A two-dimensional donor in a magnetic field, with a flux line: moment bounds

In effective atomic units H = ½(p + A)² − 1/r in the continuum plane, with A_φ = 2r + 0.25/r and no spin. Enclose E, the lowest level that goes as e^(imφ) with m = −2 and vanishes at the origin.

Bounds are rounded outwards (lower ones down, upper ones up). Gaps and percentages come from the printed numbers.

The radial potential is (49/32)/r² − 1/r − 3.5 + 2r². Without the charge, the lowest radial function is g = r^(7/4) exp(−r²), at 2. Write E = 2 − b. Then b > 0, and dropping the r² term gives b ≤ 907/162.

The true radial function ψ is positive, so μⱼ = ∫rʲgψ dr are moments of a positive measure. Testing the equation against rʲg gives (b + 2j)μⱼ₊₁ = μⱼ + ½j(j + 7/2)μⱼ₋₁. From μ₀ = 1,
  μ₁ = 1/b
  μ₂ = (μ₁ + (9/4)μ₀)/(b + 2) = (4 + 9b)/[4b(2 + b)]
  μ₃ = (μ₂ + (11/2)μ₁)/(b + 4) = (48 + 31b)/[4b(2 + b)(4 + b)]
  μ₄ = (μ₃ + (39/4)μ₂)/(b + 6) = (816 + 1684b + 351b²)/[16b(2 + b)(4 + b)(6 + b)]
  μ₅ = (μ₄ + 15μ₃)/(b + 8) = (18096 + 15724b + 2211b²)/[16b(2 + b)(4 + b)(6 + b)(8 + b)]
  μ₆ = (μ₅ + (85/4)μ₄)/(b + 10) = (627264 + 1277376b + 390664b² + 29835b³)/[64b(2 + b)(4 + b)(6 + b)(8 + b)(10 + b)]

So every Hankel determinant of the moments is positive. Each is cleared of positive factors here, and solved within the interval left so far.
  μ₀μ₂ − μ₁²: −8 + 9b² > 0, so b ≥ 0.94280.
  μ₁μ₃ − μ₂²: 320 + 136b − 272b² − 81b³ > 0, so b ≤ 1.1420.
  3×3, from μ₀ to μ₄: 7680 − 11008b − 34112b² − 384b³ + 24312b⁴ + 10660b⁵ + 1215b⁶ > 0, so b ≥ 1.0199.
  3×3, from μ₁ to μ₅: 14561280 + 25142784b + 4105472b² − 17384000b³ − 15952320b⁴ − 5757000b⁵ − 918332b⁶ − 53217b⁷ > 0, so b ≤ 1.0303.
  4×4, from μ₀ to μ₆: 85748613120 + 261053743104b + 115251609600b² − 374236807168b³ − 468440944640b⁴ − 69504983040b⁵ + 199491342336b⁶ + 165664261120b⁷ + 62946889920b⁸ + 13586026560b⁹ + 1704459840b¹⁰ + 115592472b¹¹ + 3269565b¹² > 0, so b ≥ 1.0250.

To illustrate, take b a little off the final result. At b = 1.01, μ₁ to μ₄ are 0.990099, 1.07644, 1.30179 and 1.68290, and the matrix from μ₀ has pivots 1.00, 0.0961 and −0.055. At b = 1.04, μ₁ to μ₅ are 0.961538, 1.05643, 1.25891, 1.64191 and 2.27052, and the matrix from μ₁ has pivots 0.962, 0.0982 and −0.059. So both are excluded.

Exact root isolation continues this, with abs(b) taken at the last upper bound:
last moment | degree in b | b ≥ | b ≤ | gap/abs(b) | seconds
μ₂ | 2 | 0.9 | 5.6 | 4.6 | <0.001
μ₃ | 3 | 0.94 | 1.15 | 0.20 | 0.002
μ₄ | 6 | 1.01 | 1.15 | 0.14 | 0.003
μ₅ | 7 | 1.019 | 1.031 | 0.012 | 0.003
μ₆ | 12 | 1.0250 | 1.0303 | 0.0052 | 0.006
μ₇ | 14 | 1.02509 | 1.02573 | 6.2e-4 | 0.009
μ₈ | 20 | 1.02544 | 1.02573 | 2.8e-4 | 0.02
μ₉ | 22 | 1.025440 | 1.025482 | 4.1e-5 | 0.02
μ₁₀ | 30 | 1.025464 | 1.025482 | 1.8e-5 | 0.04
μ₁₁ | 33 | 1.0254647 | 1.0254676 | 2.8e-6 | 0.05
μ₁₂ | 42 | 1.0254664 | 1.0254676 | 1.2e-6 | 0.1
μ₁₃ | 45 | 1.02546642 | 1.02546663 | 2.0e-7 | 0.1
So 0.97453337 ≤ E ≤ 0.97453358. First-order theory gives b ≈ √2·Γ(9/4)/Γ(11/4) ≈ 0.9962, which understates the binding by 2.9%.